The best shape of cluster for the periodic Anderson model on the simple cubic lattice at n = 7/6

Spin-½ electrons move on an infinite three-dimensional lattice. Each site i also has a second orbital, labelled i′. The bond vectors, in the lattice basis, are (1,0,0), (0,1,0), (0,0,1). Each site has six bonds.

  H = −Σ_bonds t T_ij + Σ_sites [U₂ d_i′ + ε′ n_i′ − v T_ii′],

with T_ij = Σ_σ (c†_iσ c_jσ + h.c.), n_i = n_i↑ + n_i↓ and d_i = n_i↑ n_i↓. Here t = 1, U₂ = 8, ε′ = −4 and v = 0.75. There are n = 7/6 electrons per site, and e is the ground-state energy per site.

Which of these clusters of four sites gives the highest lower bound on e? Sites are named by position, so 100 is the site at (1,0,0).
  (a) 000 001 010 101
  (b) 000 001 010 100
  (c) 000 001 010 011

Bounds are rounded outwards (lower ones down, upper ones up). Gaps come from the printed numbers.

Averaging a ground state over the lattice's symmetries keeps its energy and gives equivalent terms equal means. So if a cluster operator h has the same total coefficient, for each type of term, as one cell of H − μ Σ (n_i + n_i′), then e − (7/6)μ = ⟨h⟩, which is at least the lowest level λ of h over all sectors of particle number and Sᶻ. Each bound has its own best μ, and a cluster's means refer to a mixture of the lowest states of h with the right density. A cell has three bonds, so with the sites numbered as listed, equal weights are:
cluster | bonds | shape | weight of a bond | of a site
(a) | 12 13 24 | path | 1 | 1/4
(b) | 12 13 14 | star | 1 | 1/4
(c) | 12 13 24 34 | 4-ring | 3/4 | 1/4

Upper bounds come from trial states. Uncorrelated sites, filled at random so as to minimize just the on-site terms, have energy about −4.1967. A Hartree–Fock state (local spins up to 0.47 per orbital, a net spin of 0.10 per site) gives e ≤ −4.8974. Separate rods holding 1/2 of the bonds, in matrix-product states of bond dimension 50, give e ≤ −4.6385. A gap is the distance from a lower bound to −4.8974, relative to the energy −4.1967 + 4.8974 = 0.7007 gained over the uncorrelated sites.

Each bound is at its best μ. N lists the particle numbers in one optimal mixture, with uncertified probabilities.
cluster | equal weights | optimized weights | gap | N | seconds
(a) | −6.1024 | −5.9063 | 144% | 4 (0.33), 5 (0.67) | 8
(b) | −6.2798 | −5.8466 | 135% | 4 (0.33), 5 (0.67) | 7
(c) | −5.8365 | −5.8365 | 134% | 4 (0.33), 5 (0.67) | 2

Cluster (c) is best either way. Here a cluster with more bonds always gives the better optimized bound. Reweighting helps (b) most, by 0.4332.

The weights of (a), at μ = −3.85, round to
  h = −0.61(T_11′ + T_22′)/2 − 0.14(T_33′ + T_44′)/2 − 1.48 T_12 − 1.52(T_13 + T_24)/2 + 6.87(d_1′ + d_2′)/2 + 1.13(d_3′ + d_4′)/2 − 0.15(n_1′ + n_2′)/2 + 3.22(n_1 + n_2)/2 + 0.63(n_3 + n_4)/2.
With 0, 1, 2, … electrons the lowest levels are about 0.00, −0.64, −1.28, −1.369, −1.416, −1.414, −1.399, −1.27, −1.09, −0.53, 0.04, 0.99, 2.05, 5.01, 8.23, 11.78, 15.40. The proved minimum gives e ≥ −1.4158 − 3.85 × 7/6 ≥ −5.9075. A separate certificate, not shown, has less rounded coefficients, and its own minimum over all particle numbers gives −5.9063.

The weights of (b), at μ = −3.98, round to
  h = −0.42 T_11′ − 0.33(T_22′ + T_33′ + T_44′)/3 − 3(T_12 + T_13 + T_14)/3 + 5.46 d_1′ + 2.54(d_2′ + d_3′ + d_4′)/3 − 0.09 n_1′ + 0.07(n_2′ + n_3′ + n_4′)/3 + 2.51 n_1 + 1.47(n_2 + n_3 + n_4)/3.
The levels are about 0.00, −0.61, −1.199, −1.206, −1.204, −1.203, −1.13, −0.72, −0.26, 0.26, 0.82, 1.69, 2.59, 3.49, 6.84, 10.47, 15.92. The proved minimum gives e ≥ −1.2059 − 3.98 × 7/6 ≥ −5.8493. A separate certificate with less rounded coefficients gives −5.8466.

For (c) the weights, at μ = −4, round to
  h = −0.75(T_11′ + T_22′ + T_33′ + T_44′)/4 − 3(T_12 + T_13 + T_24 + T_34)/4 + 8(d_1′ + d_2′ + d_3′ + d_4′)/4 + 4(n_1 + n_2 + n_3 + n_4)/4.
The levels are about 0.00, −0.56, −1.123, −1.146, −1.170, −1.170, −1.10, −0.17, 0.77, 1.83, 2.90, 4.83, 6.83, 8.85, 10.88, 13.44, 16.00. The proved minimum gives e ≥ −1.1699 − 4 × 7/6 ≥ −5.8366. Keeping more decimals of the minimum gives −5.8365.

The gap 0.9391 of (c) splits among the terms of H by the difference of their uncertified means:
term | coefficient per site | mean in the bound | in the best trial state | part of the gap
T_ii′ | −0.75 | 0.4246 | 0.4000 | 0.018
T_ij | −3 | 0.9309 | 0.2780 | 1.959
d_i′ | 8 | 0.00095 | 0.00096 | 0.00008
n_i′ | −4 | 0.6832 | 0.9428 | −1.038

Two shapes can share H, each adding its own λ. Pairing (c) with (b) gains nothing at this precision. No other pair was tried.

Result: −5.8365 ≤ e ≤ −4.8974, a gap of 134%. The lower bound comes from cluster (c), as worked above.

With U₂ set to zero, the optimized bounds become (a) −5.9910, (b) −5.8930 and (c) −5.8824, so the lead is unchanged.